Ground-state conditions on ⟨ZZ⟩ for the spin-1/2 XXZ model in a field on the star lattice, J = (1, 0.5), Δ = 0.5, h = 2

Spins 1/2 with Pauli matrices X, Y, Z sit on the infinite star lattice (3.12²). Its 2D cell has six sites (A1 to A6), and A6(0,−1) is A6 shifted by (0,−1) cells. Each cell's nine bonds form two symmetry classes:
class 1, J₁ = 1: A1–A2, A1–A3, A2–A3, A4–A5, A4–A6, A5–A6 (making triangles)
class 2, J₂ = 0.5: A1–A6(0,−1), A2–A4, A3–A5(−1,0) (making dimers)
H = Σ J (XᵢXⱼ + YᵢYⱼ + Δ ZᵢZⱼ) − h Σ Zᵢ counts each bond once, with Δ = 0.5 and h = 2. Bound z₂, the mean of ⟨ZZ⟩ over the class-2 bonds, from both sides, for every periodic state that has the least energy per site, e.

Bounds and ranges are rounded outwards (lower ends down, upper ends up), and a tiny safety margin can shift even round values. Widths and percentages come from the printed numbers.

Let t₁, t₂ be the means of ⟨XX + YY⟩ over each class, z₁, z₂ those of ⟨ZZ⟩ over each class and m that of ⟨Z⟩ over the sites. Then e = t₁ + 0.25 t₂ + 0.5 z₁ + 0.125 z₂ − 2m. Averaged over spin rotations about z, a bond has ⟨XX⟩ = ⟨YY⟩ = t/2. A ground state is stationary, ⟨[H, O]⟩ = 0 for any local O. It is also stable, ⟨P†[H, P]⟩ ≥ 0, as no local operator P can lower its energy (Bratteli–Kishimoto–Robinson). Both conditions are linear in the state, so they survive averaging over symmetries.

Call A1 site 0 and its neighbours A2, A3, A6(0,−1) sites 1 to 3. Then
  [H, X₀]/2i = −2Y₀ + 0.5 Y₀Z₁ + 0.5 Y₀Z₂ + 0.25 Y₀Z₃ − Z₀Y₁ − Z₀Y₂ − 0.5 Z₀Y₃
  [H, Y₀]/2i = 2X₀ − 0.5 X₀Z₁ − 0.5 X₀Z₂ − 0.25 X₀Z₃ + Z₀X₁ + Z₀X₂ + 0.5 Z₀X₃
For P = aX₀ + ibY₀, stability reads a²(2m − z₁ − 0.25 z₂ − t₁ − 0.25 t₂) + 2ab(−2 + 1.25 m) + b²(2m − z₁ − 0.25 z₂ − t₁ − 0.25 t₂) ≥ 0 for all real a and b. In particular a = ±b gives 6.5 m − 2z₁ − 0.5 z₂ − 2t₁ − 0.5 t₂ − 4 ≥ 0 and 1.5 m − 2z₁ − 0.5 z₂ − 2t₁ − 0.5 t₂ + 4 ≥ 0.

Any state bounds e from above. These repeat a unit along the given cell vectors, perhaps with commuting or disjoint gates on top, so that interval arithmetic can evaluate them on the infinite lattice.
optimized unit | repeated by | e ≤
six unentangled spins | (1,0) (0,1) | −1.4772
six spins with 9 commuting gates exp(−iθSᶻSᶻ), one a bond, in local axes | (1,0) (0,1) | −1.5497
one 12-site cluster | (1,0) (1,−2) | −1.6080
one 12-site cluster joined by two 4-site and one 3-site gate | (1,0) (1,−2) | −1.6230

The matrix ⟨P†Q⟩ over any list of operators is positive semidefinite in every state. A ground state averaged over symmetries keeps its energy, so entries can be equated under translations and 12 point operations, and many vanish or coincide by spin symmetries and time reversal. Optimizing over the remaining entries, or moments, is a semidefinite program, whose dual certificate is verified in interval arithmetic. The list is centred on A1, with 1 included, and reach is the sum of an operator's sites' distances from the centre, in bonds. This positivity uses X, Y, Z to reach 6 (144); H's own bond strings to reach 8 (81); other Pauli strings on bonds to reach 5 (90); products of spins two steps apart to reach 3 (72). Stability uses X, Y, Z to reach 4 (66); bond strings to reach 2 (36). The equations come from those short products O of two listed operators whose commutator needs no new moment. Each row minimizes and maximizes z₂, and also e where no trial energy is assumed.
row | constraints | moments | equations | z₂ | width, of the possible 2 | e | seconds for z₂
1 | positivity, and e at most the unentangled state's | 1256 | 0 | −0.541 to 0.728 | 63% | ≥ −1.6701 | 4
2 | positivity, and e at most the best trial state's | 1256 | 0 | −0.336 to 0.282 | 31% | ≥ −1.6701 | 5
3 | positivity and stationarity, with no trial state | 1256 | 33 | −1.000 to 1.000 | 100% | −1.6700 to 2.6251 | 4
4 | row 3, and stability for P on one site | 1256 | 33 | −0.487 to 1.000 | 74% | −1.6700 to −1.3749 | 4
5 | row 3, and stability for sums of one-site operators | 1256 | 33 | −0.398 to 0.835 | 62% | −1.6700 to −1.3860 | 5
6 | row 5, with bond strings in those sums | 1497 | 81 | −0.347 to 0.531 | 44% | −1.6699 to −1.4567 | 8
7 | row 6 without stationarity | 1497 | 0 | −0.354 to 0.536 | 45% | −1.6701 to −1.4560 | 8
8 | row 6, and e at most the best trial state's | 1497 | 81 | −0.325 to 0.279 | 30% | ≥ −1.6699 | 10
9 | row 8 with longer lists | 3597 | 190 | −0.276 to 0.262 | 27% | ≥ −1.6637 | 89

Row 9 takes X, Y, Z to reach 7 (189); H's own bond strings to reach 9 (117); other Pauli strings on bonds to reach 6 (102); three-spin products on connected triples to reach 3 (189) for positivity and X, Y, Z to reach 5 (102); bond strings to reach 3 (72) for stability. The trial energy alone (row 2) leaves a window of 0.618, stability and stationarity alone (row 6) leave 0.878, and together (row 8) they leave 0.604. With no wavefunction at all, the conditions prove e ≤ −1.4567, which is weaker than even the unentangled state.

The rows' certificates aren't printed. Row 9 gives the best lower bound on e, and a trial state the best upper one. So −1.6637 ≤ e ≤ −1.6230, which is 0.1458 to 0.1865 below the unentangled state's −1.4772. Diagonalizing 12 sites with periods (1,0) (1,−2) gives an uncertified −1.6495.
The result is −0.276 ≤ z₂ ≤ 0.262, from row 9. The unentangled state has 0.529, which is ruled out, and the best trial state has 0.002. Row 8 also bounds other symmetry-averaged means:
mean | proved range
t₁ | −0.637 to −0.359
t₂ | −0.862 to −0.523
z₁ | −0.276 to 0.278
XX on A1–A4 (2 steps apart) | 0.067 to 0.180
XX on A1–A5 (3 steps apart) | −0.369 to 0.249
XX on A1–A2(0,−1) (3 steps apart) | −0.206 to 0.193

At other fields, row 6 needs no trial state to give:
h | z₂ | e | width of e's range, relative to its lower end
0.5 | −0.728 to 0.330 | −1.2143 to −0.8846 | 27%
1 | −0.649 to 0.371 | −1.3154 to −1.0374 | 21%
1.5 | −0.456 to 0.408 | −1.4752 to −1.2298 | 17%
3 | 0.999 to 1.000 | −2.3751 to −2.3749 | 0.0084%
4 | 0.999 to 1.000 | −3.3751 to −3.3749 | 0.0059%
The row for h = 2.5 is left out, as the solver stopped short there.